Three charges: a moment bootstrap for the energy, and which identities to add

Particles 1 and 2 move with masses 1 and 2 and charges −1 and −1, around a fixed particle 3 of charge 2. The distances of 1 and 2 from 3 are a and b, and from each other u. Throughout, ∇² stands for Σ∇ᵢ²/mᵢ and ∇f·∇g for Σ∇ᵢf·∇ᵢg/mᵢ, summed over the moving particles. E is the ground-state energy. In units with ħ = 1, in which the Coulomb energy of unit charges at unit distance is 1,
  H = −∇²/2 + V, with V = −2/a − 2/b + 1/u.
A large variational calculation gives E ≈ −4.63078 (computed), and the continuum starts at −4. The task is to prove a lower bound without a basis set.

The configurations are |a − b| ≤ u ≤ a + b. The cosines of the triangle's angles at 1, 2 and 3 are c₁ = (a² + u² − b²)/(2au), c₂ = (b² + u² − a²)/(2bu) and c = (a² + b² − u²)/(2ab). The lowest state is unique and has no nodes, so it is a function of a, b and u. With Δ = ∇²,
  |∇a|² = 1, |∇b|² = 1/2, |∇u|² = 3/2, ∇a·∇b = 0, ∇a·∇u = c₁, ∇b·∇u = c₂/2, Δa = 2/a, Δb = 1/b, Δu = 3/u.

Let ψ be the lowest state, ⟨X⟩ the mean of X with weight |ψ|², and g = ∇ ln ψ. For any function f, ⟨f(H − E)⟩ = 0, which after integrating by parts reads
  ⟨f|g|²/2 + f(V − E) − Δf/4⟩ = 0.
For any vector field Y, integrating by parts gives
  ⟨Y·g + div Y/2⟩ = 0,
where div(h∇v) = ∇h·∇v + hΔv. Here Y and ∇f must stay bounded near the charges, have no jumps, and grow at most like a power, so that no boundary term is left. The bootstrap keeps a few of these identities, forgets that they come from a wave function, and allows any probability distribution of the configuration and of g that satisfies them. The bound is the lowest energy of any allowed distribution. An identity that this distribution already satisfies can't improve it alone. One that it violates may not either, if other distributions tie with it. To prove a bound, add the identities with multipliers, so that f and Y become sums, and κ multiplies the virial theorem, ⟨|g|²/2 − V′/2⟩ = 0, where V′ is the derivative of V with respect to a dilation, which multiplies each term by its degree in length. Completing the square in g gives
  ⟨f(V − E) − κV′/2 − Δf/4 + div Y/2 − |Y|²/(2(f + κ))⟩ ≤ 0, provided that f ≥ 0 and f + κ ≥ 0.
So if the function in these brackets is nowhere negative with E₀ in place of E, then (E − E₀)⟨f⟩ ≥ 0, and E ≥ E₀. “Proved” means that this was verified rigorously for all configurations by Bernstein subdivision. Proved bounds are rounded down, and the gaps and their percentages come from the bounds and E as printed. Limits are for ε → 0⁺, and a vanishing probability can still add to a mean that is large there. The distributions are rounded, so they meet even the kept identities only to within about 3% of their terms.

Each round scans a list of 30 simple identities for single additions, taking each f with its matching Y. It also looks for groups, by adding all the identities up to some degree and, if they gain, dropping the least useful in turn. It sets aside additions that gain too little, are numerically doubtful, or would bring more than 8 new identities or 20 in all. Of the rest it keeps the one with the largest estimate of ln(old gap/new gap)/(n + 1), even if another has a better bound. Here n is the number of identities added, and the gap is to the computed E. Any other additions shown are picked afterwards, and only if their bounds are worse and don't nearly tie. The tests on the distributions also come afterwards, and play no part in the choice.

Start with (1), (2) and (3):
  (1) f = 1: ⟨|g|²⟩/2 − 2⟨1/a⟩ − 2⟨1/b⟩ + ⟨1/u⟩ − E = 0.
  (2) Y = ∇a: ⟨∇a·g⟩ + ⟨1/a⟩ = 0.
  (3) Y = ∇b: ⟨∇b·g⟩ + ⟨1/b⟩/2 = 0.
With f = 1 and Y = 2∇a + 4∇b, E ≥ −6 is proved, which leaves a gap of 1.4 to the computed E.
The allowed distribution with the lowest energy is about this one (computed), which no wave function has:
  probability 1 at a = 0.5, b = 1/ε + 0.5, u = 1/ε (particle 2 far away, in line on the same side of 3), with g = −2∇a − 4∇b
  probability 4ε at a = 0.5 + ε, b = ε, u = 0.5 (particle 2 at 3, in line on the same side of 3), with g = −2∇a − 4∇b

Round 1. Some of the candidate identities, tested on this distribution with E = −6:
  (4) f = u: ⟨u|g|²⟩/2 − 3⟨1/u⟩/4 + 1 − 2⟨u/a⟩ − 2⟨u/b⟩ − E⟨u⟩ = 0.
    Here the left side tends to +∞.
  (5) Y = u∇a: ⟨u∇a·g⟩ + ⟨u/a⟩ + ⟨c₁⟩/2 = 0.
    Here the left side tends to −0.5.
  (6) Y = u∇b: ⟨u∇b·g⟩ + ⟨u/b⟩/2 + ⟨c₂⟩/4 = 0.
    Here the left side tends to −∞.
  (7) f = b: ⟨b|g|²⟩/2 − ⟨1/b⟩/4 − 2 − 2⟨b/a⟩ + ⟨b/u⟩ − E⟨b⟩ = 0.
    Here the left side tends to +∞.
  (8) Y = b∇a: ⟨b∇a·g⟩ + ⟨b/a⟩ = 0.
    Here the left side tends to 0.
  (9) f = a: ⟨a|g|²⟩/2 − ⟨1/a⟩/2 − 2 − 2⟨a/b⟩ + ⟨a/u⟩ − E⟨a⟩ = 0.
    Here the left side is 3.00 − 1.00 − 2.00 − 4.00 + 0 + 3.00 ≈ −1.00.
  (10) Y = a∇b: ⟨a∇b·g⟩ + ⟨a/b⟩/2 = 0.
    Here the left side is −1.00 + 1.00 ≈ 0.00.
  (11) The virial theorem, from ⟨[H, G]⟩ = 0 for the generator G of dilations: ⟨|g|²⟩/2 − ⟨1/a⟩ − ⟨1/b⟩ + ⟨1/u⟩/2 = 0.
    Here the left side is 6.00 − 2.00 − 4.00 + 0 ≈ 0.00.
  (12) Y = b∇b: ⟨b∇b·g⟩ + 3/4 = 0.
    Here the left side tends to −∞.
Adding identities to those kept so far would give (computed):
  (4), (5), (6), (7), (8), (9) and (10): E ≥ −4.84
  (11): no gain (meaning under about 1% of what is left to gain)
  (7), (8) and (12): no gain
Keep (4), (5), (6), (7), (8), (9) and (10). Leaving one of them out would give, for example (computed):
  (4), (5), (6), (7), (8) and (10) alone: E ≥ −5.27
  (4), (5), (6), (7), (8) and (9) alone: E ≥ −5.15
With f = 1 + 0.57a + 0.14b + 0.61u and Y = (2.3 + 0.6b + 1.15u)∇a + (4.07 + 3a + 1.8u)∇b, E ≥ −4.86 is proved, which leaves a gap of 0.23.
The allowed distribution with the lowest energy is about this one (computed), which no wave function has:
  probability 0.43 at a = 1.354, b = 0.224, u = 1.13 (in line on the same side of 3), with g = −1.5∇a − 4.08∇b
  probability 0.42 at a = 0.59, b = 0.25, u = 0.84 (in line on opposite sides of 3), with g = −1.81∇a − 3.9∇b
  probability 0.15 at a = 0.35, b = 1.07, u = 0.72 (in line on the same side of 3), with g = −2.11∇a − 3.59∇b
  probability 0.29ε² at a = ε², b = ε + ε², u = ε (both at 3, in line on the same side of 3), with g = −2.3∇a − 4.07∇b
  probability 0.19ε² at a = ε + ε², b = ε², u = ε (both at 3, in line on the same side of 3), with g = −2.3∇a − 4.07∇b
  probability 0.025ε² at a = 1/ε², b = 1/ε² + 1/ε, u = 1/ε (both far away, in line on the same side of 3), with g = −0.85∇a − 4.23∇b

Round 2. Some of the candidate identities, tested on this distribution with E = −4.86:
  (13) Y = b∇u: ⟨b∇u·g⟩ + 3⟨b/u⟩/2 + ⟨c₂⟩/4 = 0.
    Here the left side is −0.324 + 0.650 + 0.035 ≈ 0.361.
  (14) Y = a∇u: ⟨a∇u·g⟩ + 3⟨a/u⟩/2 + ⟨c₁⟩/2 = 0.
    Here the left side is −0.63 + 1.32 + 0.35 ≈ 1.04.
  (15) Y = a∇a: ⟨a∇a·g⟩ + 3/2 = 0.
    Here the left side is −1.45 + 1.50 ≈ 0.05.
  (11) as above.
    Here the left side is 5.38 − 1.75 − 3.93 + 0.54 ≈ 0.24.
Adding identities to those kept so far would give (computed):
  (13): E ≥ −4.835
  (14): E ≥ −4.803
  (15): no gain
  (11): E ≥ −4.830
Keep (14). With f = 1 + 0.58a + 0.19b + 0.945u and Y = (2.3 + b + 1.55u)∇a + (4.23 + 3a + 3.1u)∇b + 0.14a∇u, E ≥ −4.808 is proved, which leaves a gap of 0.18.
The allowed distribution with the lowest energy is about this one (computed), which no wave function has:
  probability 0.514 at a = 0.588, b = 0.327, u = 0.915 (in line on opposite sides of 3), with g = −1.78∇a − 3.89∇b − 0.036∇u
  probability 0.39 at a = 1.049, b = 0.172, u = 0.877 (in line on the same side of 3), with g = −1.55∇a − 4.09∇b − 0.059∇u
  probability 0.096 at a = 0.277, b = 0.928, u = 0.651 (in line on the same side of 3), with g = −2.17∇a − 3.63∇b − 0.02∇u
  probability 0.2ε at a = 1/ε, b = 0.3, u = 1/ε + 0.3 (particle 1 far away, in line on opposite sides of 3), with g = −∇a − 4∇b − 0.092∇u
  probability 0.17ε² at a = ε², b = ε + ε², u = ε (both at 3, in line on the same side of 3), with g = −2.3∇a − 4.23∇b
  probability 0.061ε² at a = 1/ε², b = 1/ε² + 1/ε, u = 1/ε (both far away, in line on the same side of 3), with g = −1.3∇a − 3.9∇b − 0.18∇u

Round 3. Some of the candidate identities, tested on this distribution with E = −4.808:
  (16) Y = u∇u: ⟨u∇u·g⟩ + 9/4 = 0.
    Here the left side is −2.25 + 2.25 ≈ 0.00.
  (17) Y = u²∇b: ⟨u²∇b·g⟩ + ⟨u²/b⟩/2 + ⟨uc₂⟩/2 = 0.
    Here the left side tends to −∞.
  (18) f = b²: ⟨b²|g|²⟩/2 − 3/4 − 2⟨b²/a⟩ + ⟨b²/u⟩ − 2⟨b⟩ − E⟨b²⟩ = 0.
    Here the left side tends to +∞.
  (19) Y = b²∇a: ⟨b²∇a·g⟩ + ⟨b²/a⟩ = 0.
    Here the left side tends to −∞.
  (20) f = au: ⟨au|g|²⟩/2 − 3⟨a/u⟩/4 − ⟨u/a⟩/2 + ⟨a⟩ − 2⟨au/b⟩ − 2⟨u⟩ − ⟨c₁⟩/2 − E⟨au⟩ = 0.
    Here the left side tends to +∞.
  (11) as above.
    Here the left side is 5.46 − 1.76 − 3.94 + 0.58 ≈ 0.34.
  (21) Y = ∇u: ⟨∇u·g⟩ + 3⟨1/u⟩/2 = 0.
    Here the left side is −1.75 + 1.73 ≈ −0.02.
Adding identities to those kept so far would give (computed):
  (16): no gain
  (11), (17), (18), (19) and (20): E ≥ −4.744
  (21): no gain
Keep (11), (17), (18), (19) and (20). Leaving one of them out would give, for example (computed):
  (17), (18), (19) and (20) alone: E ≥ −4.763
With f = 1 + 0.67a + 0.06b + 1.455u + 0.03au + 0.11b², Y = (2.74 + 1.2b + 2.14u + 0.3b²)∇a + (4.87 + 4a + 4.5u + 0.12u²)∇b + 0.28a∇u and κ = 0.4, E ≥ −4.747 is proved, which leaves a gap of 0.12.
One more round was tried, but did not end in a better proved bound.

With 16 identities, the gap is 8.5% of the first one, and 18% of the binding energy.